Positive kernels for the spin-1 chain with Heisenberg couplings 4/(r + 1)² and short-range Heisenberg bonds

Each site n ∈ ℤ has a spin Sₙ of length 1 (ħ = 1), and

H = Σₙ Σᵣ J(r) Sₙ·Sₙ₊ᵣ + Σₙ [0.5 Sₙ·Sₙ₊₁],

with J(r) = 4/(r + 1)² for every r ≥ 1. Bound the ground-state energy per site, e, with no cut-off on the range.

Bounds are rounded outwards (lower ones down, upper ones up), and each term of a lower bound, such as the self-energy, is rounded down. Gaps and percentages come from the printed numbers.

For a block of ℓ adjacent spins with total spin T, let Q(ℓ) = T² ≥ 0. Summed over positions, it holds each pair at distance r < ℓ with weight 2(ℓ − r), and each Sₙ² with weight ℓ. Since J = 1, 4/9, 1/4, 4/25, 1/9, 4/49, … is convex, the numbers a(ℓ) = [J(ℓ − 1) − 2J(ℓ) + J(ℓ + 1)]/2 are positive: a(4) = 37/1800, a(5) ≈ 0.00971, a(6) ≈ 0.00517, a(7) ≈ 0.00301, …. Per site, the sum of a(ℓ)Q(ℓ) over ℓ ≥ 4 is ½G(0) Sₙ² + Σᵣ G(r) Sₙ·Sₙ₊ᵣ, where G equals J for r ≥ 3 and continues inwards along a straight line, G(2) = 17/50, G(1) = 43/100 and G(0) = 13/25. G is called a positive kernel because this operator is nonnegative.

Taking that operator out of H leaves J − G = 57/100 at r = 1 and 47/450 at r = 2, the short-range terms, and the self-energy −(13/50) Sₙ² = −13/25. Apart from that constant, this is the sum of the translates of

K = (107/200) (S₁·S₂ + S₂·S₃) + (47/450) S₁·S₃,

and so at least K's lowest level per site. The sectors of K begin at −1057/900 ≈ −1.174 for total spin 0 (1 multiplet), −2701/1800 ≈ −1.5006 for 1 (3), −31/72 ≈ −0.431 for 2 (2) and 1057/900 ≈ 1.174 for 3 (1). So e ≥ −1.5006 − 0.52 = −2.0206.

A matrix-product state of bond dimension 24, with blocks of over 49 spins bounded piecewise by Cauchy–Schwarz, gives e ≤ −1.873. It has ⟨Q(4)⟩ = 1.43, ⟨Q(5)⟩ = 1.68, ⟨Q(6)⟩ = 1.51, ⟨Q(7)⟩ = 1.64 and ⟨Q(12)⟩ = 1.58. Its Σ a(ℓ)⟨Q(ℓ)⟩ over 4 ≤ ℓ ≤ 49 is 0.069, which is 47% of the gap from −1.873 down to −2.0206.

Using only blocks with ℓ ≥ 6 gives G(0), …, G(4) ≈ 0.258503, 0.2290, 0.1995, 0.1701, 0.1406, so J − G ≈ 0.7710, 0.2449, 0.0799, 0.0194. Sharing each remaining term unevenly among its copies on five spins gives

K = 0.2 S₁·S₂ + 0.4355 S₂·S₃ + 0.4355 S₃·S₄ + 0.2 S₄·S₅ + 0.05 S₁·S₃ + 0.1449 S₂·S₄ + 0.05 S₃·S₅ + 0.03995 S₁·S₄ + 0.03995 S₂·S₅ + 0.0194 S₁·S₅.

The lowest sectors of K begin at −1.604 for total spin 0, −1.66775 for 1, −1.334 for 2 and −0.864 for 3. So e ≥ −1.6678 − 0.2586 (self-energy) − 0.0002 (rounding of the couplings) = −1.9266.

Below, couplings that fit in a cluster are bounded by minimizing over density matrices with equal left and right marginals. The longer ones are each set to their least value, −2 J(r), or absorbed in a kernel that equals J at those distances. It is the straight line, or an optimized one that may hold any squares of weighted sums of 25 adjacent spins. A gap is the distance to −1.873 as a fraction of |e| ≈ 1.873.

spins | ΣJ beyond the cluster | bond by bond | gap | straight line | gap | optimized | gap | its time
3 | 1.1 | −4.216 | 125% | −2.0206 | 7.9% | −1.984 | 5.9% | 0.08 s
4 | 0.89 | −3.952 | 111% | −2.0206 | 7.9% | −1.984 | 5.9% | 0.1 s
5 | 0.73 | −3.407 | 82% | −1.926 | 2.8% | −1.912 | 2.1% | 0.2 s
6 | 0.61 | −3.236 | 73% | −1.926 | 2.8% | −1.912 | 2.1% | 0.4 s
7 | 0.53 | −2.997 | 60% | −1.897 | 1.3% | −1.890 | 0.91% | 3 s

Altogether −1.890 ≤ e ≤ −1.873. The lower bound comes from the table's optimized entry for seven spins, by a separate certificate that is not printed. On seven spins the optimized kernel leaves a gap of 0.017, 66 times smaller than the 1.124 from bounding far bonds one by one. The kernels there, and the uncertified means of Sₙ·Sₙ₊ᵣ, are:

r | J | straight-line G | optimized G | mean with the optimized G | in the trial state
0 | – | 0.154 | 0.152 | – | –
1 | 1.0 | 0.141 | 0.147 | −1.414 | −1.397
2 | 0.44 | 0.128 | 0.138 | 0.756 | 0.683
3 | 0.25 | 0.115 | 0.125 | −0.612 | −0.459
4 | 0.16 | 0.102 | 0.110 | 0.539 | 0.299
5 | 0.11 | 0.089 | 0.094 | −0.612 | −0.210
6 | 0.082 | 0.076 | 0.078 | 0.756 | 0.146